Weighted clusters for the SU(4) Heisenberg model on a partly bond-decorated Shastry–Sutherland lattice, J = (1, 0.8)

SU(4) spins, each with four colours, sit on the infinite Shastry–Sutherland lattice with an extra site on each bond of one kind. Its 2D cell has six sites (A1 to A4, B1, B2), and A2(0,1) is A2 shifted by (0,1) cells. Each cell's twelve bonds form two symmetry classes:
class 1, J₁ = 1: A1–A2, A1–A2(0,1), A1–A3, A1–A3(−1,0), A2–A4, A2–A4(−1,0), A3–A4, A3–A4(0,1) (original bonds, making a connected net)
class 2, J₂ = 0.8: A1–B1, A2–B2, A3–B2, A4–B1(1,−1) (making three-site paths)
H = Σ J Pᵢⱼ counts each bond once. Pᵢⱼ swaps two sites' colours. Bound the ground-state energy per site, e.

Bounds are rounded outwards (lower ones down, upper ones up). Unless stated otherwise, gaps and percentages come from the printed numbers.

Let p₁, p₂ be the means of ⟨P⟩ over each class. Then e = (4/3)p₁ + (8/15)p₂. The contents of Young diagrams with at most four rows show p₂ ≥ −1 on a bond and 4p₁ + p₂ ≥ −3 on a five-arm star (A1, A2, A3, B1, A2(0,1), A3(−1,0)). Multiplying by 0.2 and 1/3 and summing gives e ≥ −1.2000.

Any state bounds e from above. These repeat a unit along the given cell vectors, perhaps with commuting or disjoint gates on top, so that interval arithmetic can evaluate them on the infinite lattice.
optimized unit | repeated by | e ≤
six unentangled spins | (1,0) (0,1) | 10⁻⁶
two 8-site, one 7-site and one 1-site cluster | (2,−2) (1,1) | −0.5423
three 8-site clusters joined by ten 2-site gates | (2,0) (0,2) | −0.5767

For Anderson's cluster bound, spread one cell's total couplings, 8 for p₁ and 3.2 for p₂, over the matching terms in a cluster, to make an operator W. Averaged over its symmetry copies, ⟨W⟩ = 6e in the ground state, so e ≥ λ/6 for its lowest eigenvalue λ. The weights can be tuned, and other terms added with weights that cancel over equivalent places, since neither changes that average. These are five of 38 clusters tried with tuned weights, each the best trade-off of bound and simplicity in its size range, except IV, picked as a weaker contrast:
I, B1 with its two neighbours and two further sites: B1, A1, A4(−1,1), A2(0,1), A3(−1,0)
II, A1 with its five neighbours and one further site: A1, B1, A4(−1,1), A2(0,1), A3(−1,0), A2, A3
III, A1 with its five neighbours and two further sites: A1, B1, A2, A3, B2, A4(−1,1), A2(0,1), A3(−1,0)
IV, a class-1 square with four of its twelve neighbours: A1, A2, A4(−1,0), A3(−1,0), B1, B2, B1(0,−1), B2(−1,0)
V, a square with four of its eight neighbours and two further sites: A1, A2, B2, A3, A4, B1, A4(−1,1), A2(0,1), A3(−1,0), B1(1,−1)

The table has certified lower bounds on e, with the number of free weights in brackets. The gap is from a row's best bound to the best trial state's energy, relative to 1.0434, that state's depth below the infinite-temperature energy 7/15.
cluster | sites | bonds by class | equal weights | tuned weights | added pair terms | added three-site terms | gap | seconds
I | 5 | 4+2 | −1.2989 | none free | none free | none free | 69% | <0.1
II | 7 | 6+2 | −1.1403 | −1.0707 (3) | −1.0707 (4) | −1.0583 (7) | 46% | 0.7
III | 8 | 6+4 | −1.2109 | −1.0401 (4) | −1.0382 (6) | −1.0342 (11) | 44% | 0.8
IV | 8 | 4+4 | −1.3473 | none free | none free | none free | 74% | 0.1
V | 10 | 8+5 | −1.1687 | −1.0240 (6) | −0.9830 (13) | not run | 39% | 5
On V, tuned weights close 24% of the gap from −1.1687 and added pair terms 6.9%. The 7 sites of II beat the 8 of IV by 0.289.

Number the sites of V from 1 to 10. Each row's terms share its weight evenly.
for | terms | equal weight | mean in a ground state of that W | tuned weight
p₁ | 1–2, 1–4 | 2 | −0.157 | 3.13
p₁ | 1–8, 1–9 | 2 | −0.840 | 2.98
p₁ | 2–5, 4–5 | 2 | −0.864 | 0.83
p₁ | 7–8, 7–9 | 2 | −0.934 | 1.06
p₂ | 1–6 | 0.64 | −0.054 | 1.49
p₂ | 2–3, 3–4 | 1.28 | −0.826 | 1.03
p₂ | 5–10 | 0.64 | −0.432 | 0.15
p₂ | 6–7 | 0.64 | −0.084 | 0.53
Equal weights let p₁ be −0.934 on 7–8 but −0.157 on the equivalent 1–2. Tuning gives these two terms the weights 0.53 and 1.6, and both means become −0.510 in a mixture of the tuned W's lowest states. For the Young diagrams [4,2,2,2], [3,3,2,2], [3,3,3,1], [4,3,2,1], [5,2,2,1], W's lowest levels are −6.1439, −6.1432, −6.0030, −5.9949, −5.6914, and no other sector goes below the least of them. With these rounded weights, interval Cholesky factorization proves W ≥ −6.1440, so e ≥ −1.0240.

That optimum still tells apart operators that the lattice makes equivalent. Added terms equalize the sets (a) and (b) in turn, each the best of up to four tried, using three of the seven further free weights.
set | added terms | mean just before its turn | weight
(a) | P on 1–3 | 0.302 | 0.46
(a) | P on 3–5 | −0.800 | −0.12
(a) | P on 6–8, 6–9 | −0.219 | −0.34
(b) | P on 1–5 | 0.357 | 0.15
(b) | P on 8–9 | −0.414 | −0.15
The eight earlier weights are now 2.94, 3.21, 1.03, 0.82, 1.73, 1.02, 0, 0.45. With this rounding, W ≥ −5.9035, so e ≥ −0.9840, a gain of 0.04. With unrounded weights, the two steps bring 72% and 28% of the gain. The table's −0.9830 comes from a separate certificate, with all 13 free weights tuned to seven decimals.

The best lower bound is the table's entry for V with added pair terms, whose certificate isn't printed. So −0.9830 ≤ e ≤ −0.5767, which is 0.5767 to 0.9830 below the unentangled state's 0.
uncertified mean | optimum of cluster V | best trial state | difference × coefficient in e
p₁ | −0.4914 | −0.2576 | 0.3117
p₂ | −0.6144 | −0.4373 | 0.0945
The last column adds up to 0.4062, which differs from cluster V's gap of 0.4063 owing to rounding.

Retuning cluster III, without added terms, at other values of J₂ gives these bounds, beside its uncertified means:
J₂ | e ≥ | p₁ | p₂
0.2 | −0.9182 | −0.68 | −0.05
0.4 | −0.9431 | −0.65 | −0.27
0.6 | −0.9858 | −0.63 | −0.36
1 | −1.1337 | −0.47 | −0.77
1.2 | −1.2382 | −0.45 | −0.79
1.6 | −1.4556 | −0.43 | −0.83
Used as a trial state at another J₂, the original ground state has energy e + ((2/3)p₂)(J₂ − 0.8), which can't be below that row's bound. Since e ≤ −0.5767, J₂ = 0.2 gives p₂ ≤ (−0.9182 + 0.5767)/(−0.4) ≤ 0.854.